LiHe₃⁸⁺ as a rectangle: a lower bound from the local energy of a combination of Slater functions

An electron moves around these fixed nuclei, with positions (x, y, z) in bohr:
  1: charge 3 at (0.61, 0.44, 0)
  2: charge 2 at (0.61, −0.96, 0)
  3: charge 2 at (−1.35, 0.44, 0)
  4: charge 2 at (−1.35, −0.96, 0)
E is the ground-state energy. In atomic units, without the constant repulsion between the nuclei, H = −∇²/2 + V, where V is the sum over the nuclei of −(charge)/(distance from the nucleus). Write Δ for ∇².
A variational calculation with many Gaussians gives E ≈ −7.87 (computed). The task is to prove a lower bound without a basis set.

Terms that are alike share a coefficient, and are written as sums:
  Σ is over all the nuclei
  Σ_A is over nucleus 1
  Σ_B is over nucleus 2
  Σ_C is over nucleus 3
  Σ_D is over nucleus 4
  Σ_K is over the pair (1, 2), 1.4 apart
  Σ_L is over the pair (3, 4), 1.4 apart
  Σ_M is over the pair (1, 3), 2.0 apart
  Σ_O is over the pair (1, 4), 2.4 apart
  Σ_P is over the pair (2, 3), 2.4 apart
Inside a sum, a is the electron's distance from the first nucleus and b from the second. So |∇a| = 1 and Δa = 2/a, and c = ∇a·∇b is the cosine of the angle between the directions to the two nuclei. Also r² = x² + y² + z².

For a positive function P, which may have cusps but no kink across a surface, the local energy of φ = P is
  W = Hφ/φ = V − ΔP/(2P).
For any state ψ, integration by parts gives ⟨ψ|H − W|ψ⟩ = ∫|∇ψ − ψ∇φ/φ|²/2 ≥ 0, so E ≥ inf W (Barta's inequality). If P is a linear combination of fixed functions, W ≥ a given bound is one linear constraint on the coefficients for each point, so the best bound comes from linear programs, and needs no integrals. Only a few constraints are active. Adding a multiple of f to P changes W at the rate ((V − W)f − Δf/2)/P. The sum of these rates, weighted by the active constraints' Lagrange multipliers, is the rate at which the best bound starts to change, so it gives the coefficient's sign. The exception is an f that outgrows P far away, as a negative coefficient would then make P negative. Limits are for ε → 0⁺. Where W diverges, the constraint is that its leading coefficient is not negative, and the rates are those of that coefficient. The rates use the printed coefficients. Multipliers and optimized values are only computed. The multipliers add up to 1, apart from those where W diverges, and negligible ones are left out. “Proved” means that P > 0 and W ≥ the bound were verified for all configurations by interval arithmetic on boxes, with 1/r as a coordinate far away, and with each pole bounded through its coefficient. Proved bounds are rounded down, and the gaps and their percentages come from the bounds and E as printed.

Far away, W tends to −k²/2 if P falls off as exp(−kr), so the bound can only approach E if k ≤ √(−2E) ≈ 3.97. Start with equal orbitals on all the nuclei, P = Σ(exp(−3.7a)). At a nucleus, W has a pole with coefficient 3.7/P minus the charge. For one nucleus of each kind:
  nucleus 1: P ≈ 1.006, coefficient 0.678
  nucleus 2: P ≈ 1.006, coefficient 1.678
  nucleus 3: P ≈ 1.006, coefficient 1.678
  nucleus 4: P ≈ 1.006, coefficient 1.678
No pole is negative, and E ≥ −11.3 is proved, which leaves a gap of 3.4 to the computed E. W is lowest at (−0.3, −0.19, 0), 1.1 from nucleus 1, which is constraint (1).

Each new term comes from a scan of simple ones, with exponents and constants sized from the variational calculation. Every candidate in turn is added, with all the coefficients roughly optimized, and is set aside if that fails or makes them very large. One of the rest is picked by how close its bound comes to the computed E, with a penalty for a long formula. The other candidates shown are sampled afterwards, favouring those that gain, but leaving out any that beat it or nearly tie. Pairs of the candidates shown are tried too, though some may be skipped. A pair is kept only if it looks clearly better than those tried that include the term picked and have no tiny coefficient. The search also tries dropping a term that it added earlier. These tries are reported only when they are adopted.

Round 1. About 190 candidates are tried for a term βf, including these:
  f = Σ_B(a² exp(−3.7a)), Δf = Σ_B((6 − 22.2a + 13.69a²) exp(−3.7a)). It outgrows P far away, so β ≥ 0.
  f = Σ_B(exp(−3.7a)), Δf = Σ_B((13.69 − 7.4/a) exp(−3.7a)).
  f = Σ_M(b exp(−3.7a)), Δf = Σ_M((2/b − 7.4b/a + 13.69b − 7.4c) exp(−3.7a)). It outgrows P far away, so β ≥ 0.
  f = Σ_M(a exp(−3.7b)), Δf = Σ_M((2/a − 7.4a/b + 13.69a − 7.4c) exp(−3.7b)). It outgrows P far away, so β ≥ 0.
  f = Σ_L((b − a) exp(−3.7b)), Δf = Σ_L((−2/a + 2/b − 7.4(b − a)/b + 7.4(c − 1) + 13.69(b − a)) exp(−3.7b)).
  f = Σ_O((a + b) exp(−1.85a − 1.85b)), Δf = Σ_O((2/a − 3.7(a + b)/a + 2/b − 3.7(a + b)/b − 7.4(1 + c) + 6.845(1 + c)(a + b)) exp(−1.85a − 1.85b)). It outgrows P far away, so β ≥ 0.
With all the coefficients optimized again:
  f | rate at (1) | best β | bound
  Σ_B(a² exp(−3.7a)) | 1.5 | 5.7 | −10.0
  Σ_B(exp(−3.7a)) | −0.0052 | no gain (meaning under about 1% of what is left to gain)
  Σ_M(b exp(−3.7a)) | −0.72 | no gain
  Σ_M(a exp(−3.7b)) | −0.57 | no gain
  Σ_L((b − a) exp(−3.7b)) | 0.39 | 0.50 | −11.1
  Σ_O((a + b) exp(−1.85a − 1.85b)) | 3.6 | 14 | −9.1
Keep Σ_O((a + b) exp(−1.85a − 1.85b)), so that P = Σ(exp(−3.7a)) + β Σ_O((a + b) exp(−1.85a − 1.85b)).
With β = 14, E ≥ −9.15 is proved, which leaves a gap of 1.3.
At the optimum, the active constraints are:
  (1) (0.86, −0.3, 0), 0.71 from nucleus 2: multiplier 0.56
  (2) (0.77, 0.23, 0), 0.26 from nucleus 1: multiplier 0.44

Round 2. About 190 candidates are tried for a term γf, including these:
  f = z² exp(−3.7√(0.5 + r²))/(0.5 + r²), Δf = (2/(0.5 + r²) − 25.9z²/((0.5 + r²)√(0.5 + r²)) − 14z²/(0.5 + r²)² + 13.69r²z²/(0.5 + r²)² + 18.5r²z²/((0.5 + r²)²√(0.5 + r²)) + 8r²z²/(0.5 + r²)³) exp(−3.7√(0.5 + r²)).
  f = Σ_K(exp(−1.85a − 1.85b)), Δf = Σ_K((−3.7/a − 3.7/b + 6.845(1 + c)) exp(−1.85a − 1.85b)).
  f = Σ_K((a − b) exp(−3.7a)), Δf = Σ_K((2/a − 7.4(a − b)/a − 2/b + 7.4(c − 1) + 13.69(a − b)) exp(−3.7a)).
  f = Σ_K(exp(−2.96a − 0.74b)), Δf = Σ_K((−5.92/a − 1.48/b + 0.5476(17 + 8c)) exp(−2.96a − 0.74b)).
With all the coefficients optimized again:
  f | rates at (1), (2) | weighted sum | best γ | bound
  z² exp(−3.7√(0.5 + r²))/(0.5 + r²) | −0.039, −0.026 | −0.033 | −4.0 | −9.00
  Σ_K(exp(−1.85a − 1.85b)) | 1.2, 0.20 | 0.76 | 1.2 | −8.66
  Σ_K((a − b) exp(−3.7a)) | 1.3, 1.1 | 1.2 | 0.040 | −9.08
  Σ_K(exp(−2.96a − 0.74b)) | 0.56, 0.90 | 0.71 | 1.4 | −8.70
Keep Σ_K(exp(−1.85a − 1.85b)), so that P = Σ(exp(−3.7a)) + β Σ_O((a + b) exp(−1.85a − 1.85b)) + γ Σ_K(exp(−1.85a − 1.85b)).
With γ = 1 and β = 6.5, E ≥ −8.68 is proved, which leaves a gap of 0.81.
At the optimum, the active constraints are:
  (1) (1, 0.44, 0.25), 0.46 from nucleus 1: multiplier 0.71
  (2) (−1.57, −0.18, 0), 0.66 from nucleus 3: multiplier 0.29

Round 3. So far k = 3.7. Try other values in P = Σ(exp(−ka)) + β Σ_O((a + b) exp(−0.5ka − 0.5kb)) + γ Σ_K(exp(−0.5ka − 0.5kb)), optimizing the coefficients for each:
  k = 2.8: −14.98
  k = 3.1: −9.25
  k = 3.4: −8.59
  k = 3.7: −8.66
  k = 3.9: −9.04
Keep k = 3.4, so that P = Σ(exp(−3.4a)) + β Σ_O((a + b) exp(−1.7a − 1.7b)) + γ Σ_K(exp(−1.7a − 1.7b)).
With γ = 0.9 and β = 2, E ≥ −8.61 is proved, which leaves a gap of 0.74.
At the optimum, the active constraint is:
  (1) (0.34, 0.29, 0), 0.31 from nucleus 1: multiplier 1

Round 4. About 190 candidates are tried for a term δf, including these:
  f = Σ_K(exp(−2.72a − 0.68b)), Δf = Σ_K((−5.44/a − 1.36/b + 0.4624(17 + 8c)) exp(−2.72a − 0.68b)).
  f = Σ_K(ab exp(−5a − 5b)), Δf = Σ_K((2a/b + 2b/a − 10a(2 + c) − 10b(2 + c) + 2c + 50ab(1 + c)) exp(−5a − 5b)).
  f = Σ_C(a exp(−3.4a)), Δf = Σ_C((2/a − 13.6 + 11.56a) exp(−3.4a)).
  f = Σ_O(exp(−3.4a)/(1 + b)), Δf = Σ_O((−6.8/(a(1 + b)) + 11.56/(1 + b) − 2/(b(1 + b)²) + 6.8c/(1 + b)² + 2/(1 + b)³) exp(−3.4a)).
  f = Σ_M((a + b)² exp(−1.7a − 1.7b)), Δf = Σ_M((4(a + b)/a − 3.4(a + b)²/a + 4(a + b)/b − 3.4(a + b)²/b + 4(1 + c) − 13.6(1 + c)(a + b) + 5.78(1 + c)(a + b)²) exp(−1.7a − 1.7b)). It outgrows P far away, so δ ≥ 0.
  f = Σ_D(a² exp(−6a)), Δf = Σ_D((6 − 36a + 36a²) exp(−6a)).
  f = Σ_O(exp(−3.4a)/(0.5 + b)), Δf = Σ_O((−6.8/(a(0.5 + b)) + 11.56/(0.5 + b) − 2/(b(0.5 + b)²) + 6.8c/(0.5 + b)² + 2/(0.5 + b)³) exp(−3.4a)).
With all the coefficients optimized again:
  f | rate at (1) | best δ | bound
  Σ_K(exp(−2.72a − 0.68b)) | 0.40 | 0.73 | −8.45
  Σ_K(ab exp(−5a − 5b)) | 0.00040 | 65 | −8.56
  Σ_C(a exp(−3.4a)) | −0.072 | no gain
  Σ_O(exp(−3.4a)/(1 + b)) | 0.34 | 2.7 | −8.39
  Σ_M((a + b)² exp(−1.7a − 1.7b)) | −0.56 | no gain
  Σ_D(a² exp(−6a)) | −0.00043 | no gain
  Σ_O(exp(−3.4a)/(0.5 + b)) | 0.46 | 1.4 | −8.41
Keep Σ_O(exp(−3.4a)/(1 + b)), so that P = Σ(exp(−3.4a)) + β Σ_O((a + b) exp(−1.7a − 1.7b)) + γ Σ_K(exp(−1.7a − 1.7b)) + δ Σ_O(exp(−3.4a)/(1 + b)).
With δ = 3, γ = 1.3 and β = 3.6, E ≥ −8.39 is proved, which leaves a gap of 0.52.
At the optimum, the active constraints are:
  (1) (0.94, 0.34, 0.01), 0.34 from nucleus 1: multiplier 0.68
  (2) (−1.38, −0.19, 0), 0.63 from nucleus 3: multiplier 0.32

Round 5. About 190 candidates are tried for a term ηf, including these:
  f = Σ_O(b exp(−3.4a)), Δf = Σ_O((2/b − 6.8b/a + 11.56b − 6.8c) exp(−3.4a)).
  f = Σ_O(b² exp(−3.4a)), Δf = Σ_O((6 − 6.8b²/a + 11.56b² − 13.6bc) exp(−3.4a)). It outgrows P far away, so η ≥ 0.
  f = Σ_O(exp(−2.72a − 0.68b)), Δf = Σ_O((−5.44/a − 1.36/b + 0.4624(17 + 8c)) exp(−2.72a − 0.68b)).
  f = z² exp(−6√(0.5 + r²)), Δf = (2 + 36r²z²/(0.5 + r²) + 6r²z²/((0.5 + r²)√(0.5 + r²)) − 42z²/√(0.5 + r²)) exp(−6√(0.5 + r²)).
With all the coefficients optimized again:
  f | rates at (1), (2) | weighted sum | best η | bound
  Σ_O(b exp(−3.4a)) | 1.6, −0.016 | 1.1 | 0.83 | −8.23
  Σ_O(b² exp(−3.4a)) | 5.9, −0.020 | 4.0 | 0.22 | −8.26
  Σ_O(exp(−2.72a − 0.68b)) | −0.045, −0.0075 | −0.033 | −0.89 | −8.36
  z² exp(−6√(0.5 + r²)) | −0.00090, −0.00031 | −0.00071 | −10 | −8.38
Keep Σ_O(b exp(−3.4a)), so that P = Σ(exp(−3.4a)) + β Σ_O((a + b) exp(−1.7a − 1.7b)) + γ Σ_K(exp(−1.7a − 1.7b)) + δ Σ_O(exp(−3.4a)/(1 + b)) + η Σ_O(b exp(−3.4a)).
With η = 0.8, δ = 17, γ = 5 and β = 14, E ≥ −8.24 is proved, which leaves a gap of 0.37.
At the optimum, the active constraints are:
  (1) (0.76, 0.26, 0.36), 0.43 from nucleus 1: multiplier 0.58
  (2) (0.23, 0.73, 0), 0.48 from nucleus 1: multiplier 0.38
  (3) (−0.98, 0.28, 0), 0.40 from nucleus 3: multiplier 0.04

Round 6. About 190 candidates are tried for a term ζf, including these:
  f = Σ_P(exp(−3.4b)/(0.5 + a)), Δf = Σ_P((−6.8/(b(0.5 + a)) + 11.56/(0.5 + a) − 2/(a(0.5 + a)²) + 6.8c/(0.5 + a)² + 2/(0.5 + a)³) exp(−3.4b)).
  f = Σ_K(a exp(−3.4b)), Δf = Σ_K((2/a − 6.8a/b + 11.56a − 6.8c) exp(−3.4b)).
  f = Σ_A(a² exp(−6a)), Δf = Σ_A((6 − 36a + 36a²) exp(−6a)).
  f = Σ_M(exp(−3a − 3b)), Δf = Σ_M((−6/a − 6/b + 18 + 18c) exp(−3a − 3b)).
  f = Σ_L((a² − b²) exp(−6a)), Δf = Σ_L((−36a + 12b²/a + 36a² − 36b² + 24bc) exp(−6a)).
  f = Σ_P(exp(−1.7a − 3.4b)), Δf = Σ_P((−3.4/a − 6.8/b + 2.89(5 + 4c)) exp(−1.7a − 3.4b)).
  f = Σ_D(exp(−3.4a)/(1 + a)), Δf = Σ_D((−6.8/(a(1 + a)) + 11.56/(1 + a) − 2/(a(1 + a)²) + 6.8/(1 + a)² + 2/(1 + a)³) exp(−3.4a)).
With all the coefficients optimized again:
  f | rates at (1), (2), (3) | weighted sum | best ζ | bound
  Σ_P(exp(−3.4b)/(0.5 + a)) | −0.00099, −0.0045, 0.47 | 0.017 | 0.41 | −8.23
  Σ_K(a exp(−3.4b)) | −0.026, −0.0026, −0.011 | −0.017 | no gain
  Σ_A(a² exp(−6a)) | 0.033, 0.033, −0.0026 | 0.032 | 3.3 | −8.12
  Σ_M(exp(−3a − 3b)) | −0.0013, 0.0037, 0.028 | 0.0018 | no gain
  Σ_L((a² − b²) exp(−6a)) | 0.000028, 0.0013, 1.9 | 0.077 | 0.12 | −8.23
  Σ_P(exp(−1.7a − 3.4b)) | −0.00022, −0.00057, 0.087 | 0.0031 | 2.5 | −8.23
  Σ_D(exp(−3.4a)/(1 + a)) | −0.00020, −0.00038, −0.049 | −0.0022 | no gain
Keep Σ_A(a² exp(−6a)), so that P = Σ(exp(−3.4a)) + β Σ_O((a + b) exp(−1.7a − 1.7b)) + γ Σ_K(exp(−1.7a − 1.7b)) + δ Σ_O(exp(−3.4a)/(1 + b)) + η Σ_O(b exp(−3.4a)) + ζ Σ_A(a² exp(−6a)).
With ζ = 3.3, η = 0.6, δ = 11, γ = 3.2 and β = 10, E ≥ −8.13 is proved, which leaves a gap of 0.26.

In all, P = Σ(exp(−3.4a)) + 10 Σ_O((a + b) exp(−1.7a − 1.7b)) + 3.2 Σ_K(exp(−1.7a − 1.7b)) + 11 Σ_O(exp(−3.4a)/(1 + b)) + 0.6 Σ_O(b exp(−3.4a)) + 3.3 Σ_A(a² exp(−6a))
gives E ≥ −8.13. The gap is 3.3% of the binding energy, −E.